Eleven spin-½ electrons on Haldane's sphere at 2l = 10 with Coulomb repulsion, total spin 7/2

N = 11 spin-½ electrons share the 11 orbitals of one Landau level on a sphere, a finite shell with l = 5. That is the value 2l = N − 1 of the ferromagnetic ν = 1 state. With n_m the number of pairs of angular momentum 2l − m (spin triplets for odd m, singlets otherwise), and Haldane's pseudopotentials V_m as coefficients,
H = 0.9674 n₀ + 0.4955 n₁ + 0.3812 n₂ + 0.3262 n₃ + 0.2936 n₄ + 0.2722 n₅ + 0.2576 n₆ + 0.2475 n₇ + 0.2406 n₈ + 0.2363 n₉ + 0.2343 n₁₀.
These are the rounded values for 1/r (in units of e²/εℓ) in the n = 0 Landau level, with r the chord in magnetic lengths ℓ and radius √5. There is no neutralizing background. Bound the lowest energy E with total spin S = 7/2.

Bounds are rounded outwards (lower ones down, upper ones up), and the certificate's constant down. Gaps come from the printed numbers, and the shares of the excess are rounded to sum to 100%.

The 11 numbers n_m ≥ 0 sum to 55, of which S(S + 1)/2 + 3N(N − 2)/8 = 45 are triplets. Spread evenly over the pair states they give 21.361, the mean energy of all 2,904 states with S = S_z = 7/2. The best S = 7/2 vector in 195 occupation states (50 ms) gives E ≤ 19.962. Gaps to the upper bound are given as shares of the 1.399 gained below that mean.

Minimizing ⟨H⟩ over mean n_m, under conditions that every state obeys, bounds E from below. The rank-k density multipole has the square G_k = 11 + 2 Σ R_k(m) n_m ≥ 0, where the 6j symbol in R_k(m) = 11(−1)^m{5 5 10−m; 5 5 k} makes it a polynomial in x = (10 − m)(11 − m)/60 − 1: R₁ = x, R₂ = (60 x² + x − 20)/39. The spin density gives G′_k = 33 + 2 (Σ_triplet − 3 Σ_singlet) R_k n_m ≥ 0.
With G₁ alone, the minimum 17.702 has n₂ = 1, n₃ = 45 and n₄ = 9, where R₁ ≈ 0.200, −0.067, −0.300 and G₁ = 0.
With G₁ and G₂ alone, the minimum 19.343 has n₁ ≈ 11.55, n₂ = 10, n₃ = 360/17 and n₉ = 135/11, where R₂ ≈ −0.115, −0.446, −0.508, 0.900 and G₁ = G₂ = 0.
With G₁, …, G₃ alone, the minimum 19.672 has n₁ ≈ 16.18, n₂ = 10, n₃ ≈ 5.24, n₅ = 157/13 and n₇ ≈ 11.50, where R₃ ≈ −0.462, −0.338, 0.062, 0.462, −0.047 and G₁ = G₂ = G₃ = 0.
With G₁, …, G₄ alone, the minimum 19.721 has n₁ ≈ 17.70, n₂ = 243/38, n₃ ≈ 5.44, n₅ ≈ 20.28, n₉ ≈ 1.57 and n₁₀ = 137/38, where R₄ ≈ −0.462, 0.154, 0.410, −0.256, 0.667, 1.000 and G₁ = G₂ = G₃ = G₄ = 0.
Each row gives the bound, and the multipole that its minimum violates most (relative to its constant term), both from unrounded n_m.
conditions | E ≥ | gap | worst multipole | time
G_k, k ≤ 1 | 17.702 | 162% | G₂ = −42 | <1 ms
G_k, k ≤ 2 | 19.343 | 44% | G₃ = −23 | <1 ms
G_k, k ≤ 3 | 19.672 | 21% | G₄ = −9.5 | <1 ms
G_k, k ≤ 4 | 19.721 | 17% | G₅ = −11 | <1 ms
G_k, k ≤ 5 | 19.741 | 16% | G₆ = −3.3 | 1 ms
G_k, k ≤ 6 | 19.743 | 16% | G₈ = −3.5 | 2 ms
G_k, k ≤ 8 | 19.743 | 16% | G′₂ = −12 | 2 ms
all G_k, G′_k | 19.743 | 16% | all ≥ 0 | 4 ms
Onsager's choice, subtracting the potential's own multipole expansion, gives 19.741 (gap 16%).

A rounded certificate for the full linear program subtracts
0.18633 G₁ + 0.129 G₂ + 0.07369 G₃ + 0.0344 G₄ + 0.01292 G₅ + 0.00379 G₆ + 0.00085 G₇ + 0.00015 G₈ − 0.00002 (triplets − 45)
from H, leaving the constant −4.85333 and pair energies ≥ 0.44719. So E ≥ 55·0.44719 − 4.85333 ≥ 19.742. The best trial state's excess of 0.220 over that sits, by unrounded values, in G₃ (25%), G₂ (21%), G₄ (19%), G₁ (17%), G₅ (11%) and G₆ (5%), with the other 2% in smaller terms. The unrounded certificate, which isn't printed, proves the stronger 19.743.

For cubic O, O†O + OO† has no three-body part, so it constrains the n_m too. Its positivity for O = a†a†a† (T1: 25 blocks up to 4×4, 30 ms) gives 19.895 (gap 4.8%). Adding O = a†a†a (T2: 31 blocks up to 11×11, 80 ms) gives 19.902 (gap 4.3%). In all, 19.902 ≤ E ≤ 19.962, with the lower bound from the run with T2, whose own certificate isn't printed.

The mean n_m for m ≤ 9 at each optimum, and the structure factor from all the unrounded n_m (uncertified):
m | x | spread evenly | linear program | + T1, T2 | best trial
0 | 0.83 | 3.18 | 0.001 | 0.47 | 0.60
1 | 0.50 | 15.55 | 18.98 | 17.73 | 17.42
2 | 0.20 | 2.58 | 0.12 | 1.88 | 2.28
3 | −0.07 | 12.27 | 14.48 | 12.63 | 12.33
4 | −0.30 | 1.97 | 1.52 | 2.59 | 2.80
5 | −0.50 | 9.00 | 7.83 | 8.23 | 8.28
6 | −0.67 | 1.36 | 4.71 | 2.73 | 2.45
7 | −0.80 | 5.73 | 2.07 | 4.56 | 4.94
8 | −0.90 | 0.76 | 3.41 | 1.96 | 1.54
9 | −0.97 | 2.45 | 1.63 | 1.85 | 2.04
G_k/11 for k = 1, …, 10, linear program: 0, 0, 0, 0, 0, 0, 0, 0, 0.92, 1.07.
+ T1, T2: 0.00, 0.04, 0.04, 0.09, 0.13, 0.19, 0.27, 0.34, 0.52, 0.71.
Best trial: 0.02, 0.03, 0.07, 0.11, 0.17, 0.24, 0.31, 0.40, 0.49, 0.60.

The same conditions, spin by spin:
S | E ≥ | E ≤
1/2 | 20.021 | 20.264
3/2 | 19.997 | 20.166
5/2 | 19.958 | 20.066
7/2 | 19.902 | 19.962
9/2 | 19.830 | 19.855
11/2 | 19.743 | 19.744
So the ground state has S = 11/2.